Handy–Bessis bounds for a linear rotor in the potential 10 cos θ + 6 cos²θ − cos⁶θ, with M = 1

A linear rigid rotor at an angle θ to a field has H = J² + V, with V = 10 cos θ + 6 cos²θ − cos⁶θ, in units of its rotational constant. Its angular momentum about the field is M = 1, and J is not truncated. Bound the lowest level of this sector, E₀.

Bounds, including derived ones, are rounded outwards (lower ones down, upper ones up). Widths come from the printed numbers.

Let z = cos θ, with a prime for d/dz. The lowest state has no node, so μₜ = ∫zᵗ Gψ dz, with G = (1 − z²)^(1/2), are the moments of a positive measure. For a test function Gh, (H − E)Gh = GR with
  R = (z² − 1)h″ + 4zh′ + (−z⁶ + 6z² + 10z + 2 − E)h.
At E = E₀, ∫GRψ dz = 0. Taking h = zᵗ gives
  −μₜ₊₆ + 6μₜ₊₂ + 10μₜ₊₁ + [(t + 1)(t + 2) − E]μₜ − t(t − 1)μₜ₋₂ = 0
With μ₀ = 1, in terms of E, μ₁, μ₂, μ₃, μ₄ and μ₅,
  μ₆ = 2 − E + 10μ₁ + 6μ₂
  μ₇ = 6μ₁ − Eμ₁ + 10μ₂ + 6μ₃
  μ₈ = −2 + 12μ₂ − Eμ₂ + 10μ₃ + 6μ₄
  μ₉ = −6μ₁ + 20μ₃ − Eμ₃ + 10μ₄ + 6μ₅

Their Hankel matrix must be positive, also when weighted by 1 − z². For instance,
  μ₄μ₆ − μ₅² = 2μ₄ − Eμ₄ + 10μ₁μ₄ + 6μ₂μ₄ − μ₅² ≥ 0
Where that fails, some h has R > 0, which the integral above forbids at E₀. At E = 0.2,
  h = z² − 2.3z + 1.5
  h′ = 2z − 2.3
  h″ = 2
  R = −z⁸ + 2.3z⁷ − 1.5z⁶ + 6z⁴ − 3.8z³ − 2.2z² + 1.66z + 0.7
R is positive for −1 < z < 1, with minimum 0.068 at z ≈ −0.416. As h > 0 too, the local energy E + R/h exceeds E, and E₀ > 0.2 (Barta).
At E = 0.33,
  h = −z⁴ + 20z³ + 120z² − 260z + 160
  h′ = −4z³ + 60z² + 240z − 260
  h″ = −12z² + 120z + 240
  R = z¹⁰ − 20z⁹ − 120z⁸ + 260z⁷ − 166z⁶ + 110z⁵ + 890.33z⁴ + 33.4z³ − 227.6z² + 5.8z + 27.2
R is positive for −1 < z < 1, with minimum 6.8 at z ≈ −0.412. Also h > 0, so E₀ > 0.33.
At E = 0.8,
  h = −z² + 3z − 1.5
  h′ = −2z + 3
  h″ = −2
  R = z⁸ − 3z⁷ + 1.5z⁶ − 6z⁴ + 8z³ + 9.8z² + 0.6z + 0.2
R is positive for −1 < z < 1, with minimum 0.19 at z ≈ −0.0319. Here h changes sign at z ≈ 0.634. Kept only where h < 0, so that hR < 0, the test function is a trial state of energy below E, so E₀ < 0.8.
At E = 0.5,
  h = z⁴ − z³ − 7z² + 16z − 9.3
  h′ = 4z³ − 3z² − 14z + 16
  h″ = 12z² − 6z − 14
  R = −z¹⁰ + z⁹ + 7z⁸ − 16z⁷ + 15.3z⁶ + 4z⁵ − 22.5z⁴ + 6.5z³ + 11.7z² + z + 0.05
R is positive for −1 < z < 1, with minimum 0.028 at z ≈ −0.0448. Here h < 0, so the local energy E + R/h is below E, and E₀ < 0.5.
The table has the best bounds found as more moments are used, each with an exactly checked h. Diagonalization guides the search for E. The interval's width is relative to the first excitation energy in this sector, E₁ − E₀ ≈ 7.06.

moments up to | matrix size | E₀ | width | seconds
z⁶ | 4 | [−3.1, 17.1] | 2.9 | 0.03
z⁸ | 5 | [0.26, 0.68] | 0.059 | 0.03
z¹⁰ | 6 | [0.36, 0.481] | 0.017 | 0.03
z¹² | 7 | [0.437, 0.452] | 0.0021 | 0.04
z¹⁴ | 8 | [0.44436, 0.44455] | 2.7×10⁻⁵ | 0.05
z¹⁶ | 9 | [0.444438, 0.444482] | 6.2×10⁻⁶ | 0.05
z²⁰ | 11 | [0.44446243, 0.44446245] | 2.8×10⁻⁹ | 0.1

With moments up to z⁸: without the matrix weighted by 1 − z², only E₀ ≤ 11.6 is found.

Perturbation theory about the free rotor multiplies its lowest state by 1 + h₁ + h₂ + …, with
  h₁ = (−9450z − 2178z² + 75z⁴ + 70z⁶)/3780
Its partial sums, of the terms as rounded, compare with the best bounds on E₀ as follows.

order | energy term | sum | (sum − nearer bound)/(E₁ − E₀)
0 and 1 | 331/105 ≈ 3.152 | 3.152 | 0.38
2 | ≈ −5.141 | −1.989 | −0.34
3 | ≈ 2.871 | 0.882 | 0.062
4 | ≈ 2.268 | 3.150 | 0.38
5 | ≈ −5.908 | −2.758 | −0.45
6 | ≈ 0.526 | −2.232 | −0.38

Let E* be the lowest level for M = 2. With test functions (1 − z²) h,
  R = (z² − 1)h″ + 6zh′ + (−z⁶ + 6z² + 10z + 6 − E)h
  −μₜ₊₆ + 6μₜ₊₂ + 10μₜ₊₁ + [(t + 2)(t + 3) − E]μₜ − t(t − 1)μₜ₋₂ = 0
  μ₆ = 6 − E + 10μ₁ + 6μ₂
  μ₇ = 12μ₁ − Eμ₁ + 10μ₂ + 6μ₃
  μ₈ = −2 + 20μ₂ − Eμ₂ + 10μ₃ + 6μ₄
At E = 4.9,
  h = z² − 3z + 2.4
  h′ = 2z − 3
  h″ = 2
  R = −z⁸ + 3z⁷ − 2.4z⁶ + 6z⁴ − 8z³ − 0.5z² + 2.7z + 0.64
R is positive for −1 < z < 1, with minimum 0.046 at z ≈ −0.313. Also h > 0, so E* > 4.9.
At E = 5.6,
  h = −z² + 6z − 4
  h′ = −2z + 6
  h″ = −2
  R = z⁸ − 6z⁷ + 4z⁶ − 6z⁴ + 26z³ + 21.6z² − 1.6z + 0.4
R is positive for −1 < z < 1, with minimum 0.37 at z ≈ 0.0349. Here h changes sign at z ≈ 0.764, so E* < 5.6.
Moments up to z²⁰ put E* in [5.14567840, 5.14567842], and E* − E₀ in [4.70121595, 4.70121599].